Gap of a valence-bond solid of spins 3/2 and 2

An infinite chain repeats the sites A, B, C, D, E, of spins 3/2, 3/2, 3/2, 3/2, 2. H = Σhᵢ has P(3) on AB, P(2) + 2P(3) on BC, P(3) on CD, P(5/2) + 2P(7/2) on DE and P(5/2) + 2P(7/2) on EA, where P(J) projects two neighbours on total spin J. Bound the bulk gap Δ.

All bounds are rounded outwards (lower ones down, upper ones up). The percentage width comes from the printed bounds, as does the percentage after “at least”, which is rounded down.

The ground state Ω has n = 1, 2, 1, 2, 2 spin-½ singlets on AB, BC, CD, DE, EA, which caps J at 2, 1, 2, 3/2, 3/2, and is unique by the AKLT argument. With x = Sᵢ·Sᵢ₊₁:
AB, CD: J = 0, 1, 2, 3 has x = −15/4, −11/4, −3/4, 9/4, so h = (4x + 15)(4x + 11)(4x + 3)/5760
BC: J = 0, 1, 2, 3 has x = −15/4, −11/4, −3/4, 9/4, so h = −(4x + 15)(4x + 11)(4x − 17)/1920
DE, EA: J = 1/2, 3/2, 5/2, 7/2 has x = −9/2, −3, −1/2, 3, so h = −(2x + 9)(x + 3)(5x − 29)/630

Upper bounds. The single mode ΣuᵢSᵢᶻΩ is orthogonal to Ω. Sᵢᶻ raises a bond's total spin J by at most 1, so the bond costs K|uᵢ − uᵢ₊₁|², with K the product of the top J's probability, the mean squared matrix element and the first penalty. Correlations are ⟨SᵢᶻSⱼᶻ⟩ = (Sᵢ+1)(Sⱼ+1)/3 times −n/(n+2) for each bond between.
bond | J: probability | squared element | K | −n/(n+2)
AB | 0: 1/6, 1: 5/12, 2: 5/12 | 2 → 3: 7/20 | 7/48 | −1/3
BC | 0: 3/8, 1: 5/8 | 1 → 2: 2/3 | 5/12 | −1/2
CD | 0: 1/6, 1: 5/12, 2: 5/12 | 2 → 3: 7/20 | 7/48 | −1/3
DE | 1/2: 1/2, 3/2: 1/2 | 3/2 → 5/2: 7/10 | 7/20 | −1/2
EA | 1/2: 1/2, 3/2: 1/2 | 3/2 → 5/2: 7/10 | 7/20 | −1/2
For uᵢ = (−1)ⁱ a cell has energy 169/30 and squared norm 5114/213, so Δ ≤ 0.235. Multiplying uᵢ by 3, 1, 1, 3, 0 on A, B, C, D, E changes these to 379/30 and 11900/213, so Δ ≤ 0.227. Optimizing a plane wave that alters Ω's matrix-product tensors on 1, 2, 3 sites (20, 81, 304 parameters, 0.4 s) gives Δ ≤ 0.227, 0.1980, 0.1966 at a phase per cell of π. On 2 sites, waves with Sᶻ = 0, 1, 2 give 0.1980, 0.1980, 0.542.

On three sites the penalized spins of the two bonds overlap by 6j symbols. The lowest sectors of h₁ + h₂ with several states in which both bonds can be penalized:
sites | total spin | bond spins | overlaps | least nonzero level
ABC | 3/2 | 3 × 2,3 | [[√35/20,1/20]] | 400E³ − 1600E² + 1963E − 728 = 0, E = 0.7023
ABC | 5/2 | 3 × 2,3 | [[√10/5,1/5]] | 25E³ − 100E² + 113E − 28 = 0, E = 0.3429
ABC | 7/2 | 3 × 2,3 | [[√3/2,1/2]] | 3/2
CDE | 1 | 3 × 5/2 | [[√2/10]] | 50E² − 100E + 49 = 0, E = (10 − √2)/10
CDE | 2 | 3 × 5/2,7/2 | [[3√21/35,√7/35]] | 175E³ − 700E² + 846E − 294 = 0, E = 0.6031
CDE | 3 | 3 × 5/2,7/2 | [[9√7/35,√70/35]] | 175E³ − 700E² + 774E − 168 = 0, E = 0.2855
DEA | 1 | 5/2 × 5/2 | [[3/10]] | 7/10
DEA | 2 | 5/2,7/2 × 5/2,7/2 | [[47/70,4√3/35], [4√3/35,1/35]] | (350E² − 795E + 196)(350E² − 1305E + 1176) = 0, E = 0.2814
DEA | 3 | 5/2,7/2 × 5/2,7/2 | [[23/35,6√10/35], [6√10/35,1/7]] | 8/7
BCD has the same least levels as ABC.
EAB has the same least levels as CDE.
Over all sectors, listed or not, the nonzero levels are at least 0.3429 on ABC and BCD; 0.2855 on CDE and EAB; 0.2814 on DEA. As H² ≥ Σ(hᵢ + hᵢ₊₁)² − Σhᵢ², and h² is at most its largest weight times h, H² ≥ γH holds with γ, set by DE, equal to 0.2855 + 0.2814 − 2, which is not positive.

Lower bounds. Let εₘ be the least nonzero level of m consecutive terms with open ends. Terms more than 1 apart commute, so their products are ≥ 0, and ‖h‖ ≤ 2. Squaring the block and adding its translates, as Knabe did, then gives Δ ≥ (mεₘ − 2)/(m − 1), which no length below makes positive. More flexibly, a semidefinite program makes Σᵢⱼhᵢhⱼ/(m − |i − j|) − γΣhᵢ/m + Y⊗1 − 1⊗Y ≥ 0 on the block, where Y acts on the excited states of m − 1 terms, within each total spin. Over all translates Y cancels and only distant products are missing, so H² ≥ γH and Δ ≥ γ.
m | largest matrix | εₘ ≥ | its total spin and sites | unknowns in Y | γ | seconds
2 | 4 | 0.2814 | 2, DEA | 8 | fails (≈ −0.41) | 0.3
3 | 12 | 0.2564 | 3/2, CDEA | 95 | 0.107 | 0.3
4 | 40 | 0.2188 | 3, CDEAB | 1128 | 0.1910 | 1
5 | 160 | 0.2263 | 3/2, BCDEAB | – | not run | 0.4

What mattered at m = 4. Each version of that inequality is limited by a worst block state (uncertified), whose products at distance 0, 1, … add up to about the best γ, in units of its energy. With Y = 0 it has 15, 35, 35, 15% of its energy on successive terms, whereas Y forces equal shares, on average over where the block starts.
version | % of its energy in the leading parts of h | products by distance | γ
Y = 0 | DE(5/2): 34, EA(5/2): 34, AB(3): 15, CD(3): 15, the rest: 2 | 1.0174, −1.1414, 0.1319, 0.0010 | 0.00886
no products beyond distance 1 | DE(5/2): 25, EA(5/2): 25, AB(3): 18, CD(3): 18, the rest: 14 | 1.022, −1.071 | none
full | DE(5/2): 24.6, EA(5/2): 24.6, AB(3): 17.8, CD(3): 17.8, the rest: 15.2 | 1.012, −0.932, 0.109, 0.002 | 0.1910

So 0.1910 ≤ Δ ≤ 0.1966, a width of 2.8% of the upper bound. The bound from the best explicit u above is too high by at least 15%.